The best order of 7 unequal ions on a ring

7 classical particles move on a circle of radius 1: 4 of kind A (charge q = 1), 1 of kind B (charge q = 2) and 2 of kind C (charge q = 9). A pair at chord distance r adds qq′/r. Find the order in the ground state, and enclose its energy E₀.

Bounds, including the cost of other orders, are rounded outwards (lower ones down, upper ones up), and the closest rival's energy down and its slack up. Percentages come from the printed bounds.

Clusters first. Each pair is best off diametrically opposite, which gives AA 6 × 0.5, AB 4 × 1, AC 8 × 4.5, BC 2 × 9, CC 1 × 40.5. So E₀ ≥ 101.5. The sum of a triple's three such pair energies has the minimum (certified as below) AAA 1.732 (×4), AAB 2.859 (×6), AAC 10.305 (×12), ABC 15.824 (×8), ACC 52.820 (×4), BCC 64.564 (×1). Each pair lies in 5 triples, and dividing the total by 5 gives E₀ ≥ 110.03. The 35 clusters of 4, divided by 10, give 116.95. The 21 clusters of 5, divided by 10, give 123.22.

In a fixed cyclic order a pair's angle θ stays between 0 and 2π, and with r = 2 sin(θ/2) its energy has a second derivative of at least (1/8)qq′. Under shifts δ with Σqδ = 0, the pairs' Taylor terms ½ × (1/8)qq′(δ − δ′)² add up to (3/2)Σqδ², as Σq = 24. So trial angles with net torques G (per radian) bound their whole order by E ≥ E_trial − Σ (1/6)G²/q. Take AACABAC at 0, 29, 95, 160, 195, 230, 294 degrees. For each later particle, a row gives the distance, the pair energy and the torque on that particle, each calculated from the angles.
A₁ | 0.501, 1.997, 3.861 | 1.475, 6.1035, 2.796 | 1.97, 0.5077, 0.045 | 1.983, 1.0086, −0.066 | 1.813, 0.5517, −0.129 | 1.089, 8.2624, −6.361
A₂ | 1.089, 8.2624, 6.361 | 1.82, 0.5495, 0.125 | 1.985, 1.0075, 0.062 | 1.967, 0.5085, −0.047 | 1.475, 6.1035, −2.796
C₃ | 1.075, 8.3752, 6.573 | 1.532, 11.7487, 4.929 | 1.848, 4.8708, 1.009 | 1.973, 41.0632, −3.436
A₄ | 0.601, 3.3255, 5.274 | 1.147, 0.8717, 0.622 | 1.841, 4.8886, 1.038
B₅ | 0.601, 3.3255, 5.274 | 1.521, 11.8358, 5.054
A₆ | 1.06, 8.4919, 6.795
particle | G | slack
A₁ | −0.146 | 0.0036
A₂ | 0.156 | 0.0041
C₃ | 0.082 | 0.00012
A₄ | −0.191 | 0.0061
B₅ | −0.129 | 0.0014
A₆ | −0.066 | 0.00073
C₇ | 0.294 | 0.0016
The rows' pair energies sum to 18.4309 + 16.4314 + 66.0579 + 9.0858 + 15.1613 + 8.4919. The minimum for AACABAC is therefore in [133.641, 133.660].

trial for AACABAC | lower | upper | gap/E₀
equal spacing | 97 | 138 | 31%
equilibrium rounded to 5° | 133.610 | 133.663 | 0.040%
equilibrium rounded to 1° | 133.641 | 133.660 | 0.014%
equilibrium rounded to 0.1° | 133.65615 | 133.65667 | 0.00039%
Measured from the final upper bound, the cluster bounds leave 24%, 18%, 12% and 7.8%.

The closest rival, AAACABC, taken at 0, 27, 54, 118, 184, 220, 296, has the torques −0.121, 0.005, 0.133, 0.068, −0.277, 0.124, 0.067, so it can't go below its energy less its slack, 133.758 − 0.020 = 133.738. Certifying all 9 orders (up to rotation and reflection) at their equilibria, in interval arithmetic, took 0.02 s.
rank | order | spacings, each to the nearest degree | E, at least
1 | AACABAC | 29, 66, 64, 35, 35, 64, 66 | 133.65662
2 | AAACABC | 27, 27, 64, 65, 37, 76, 64 | 133.757
3 | AABCAAC | 27, 34, 75, 66, 29, 66, 64 | 133.796
4 | AABACAC | 27, 33, 34, 64, 70, 70, 63 | 134.057
5 | AAAACBC | 26, 25, 26, 63, 78, 78, 63 | 134.163
6 | AAABCAC | 26, 25, 33, 74, 70, 70, 63 | 134.254
7 | AABAACC | 26, 32, 32, 26, 63, 119, 63 | 135.02
8 | AAABACC | 26, 25, 32, 34, 63, 119, 62 | 135.07
9 | AAAABCC | 26, 24, 24, 32, 73, 119, 62 | 135.30
The first equilibrium's energy is at most 133.65663. So 133.65662 ≤ E₀ ≤ 133.65663, and the ground state is AACABAC. Any inequivalent order costs at least 0.10 more, about 0.075% of E₀.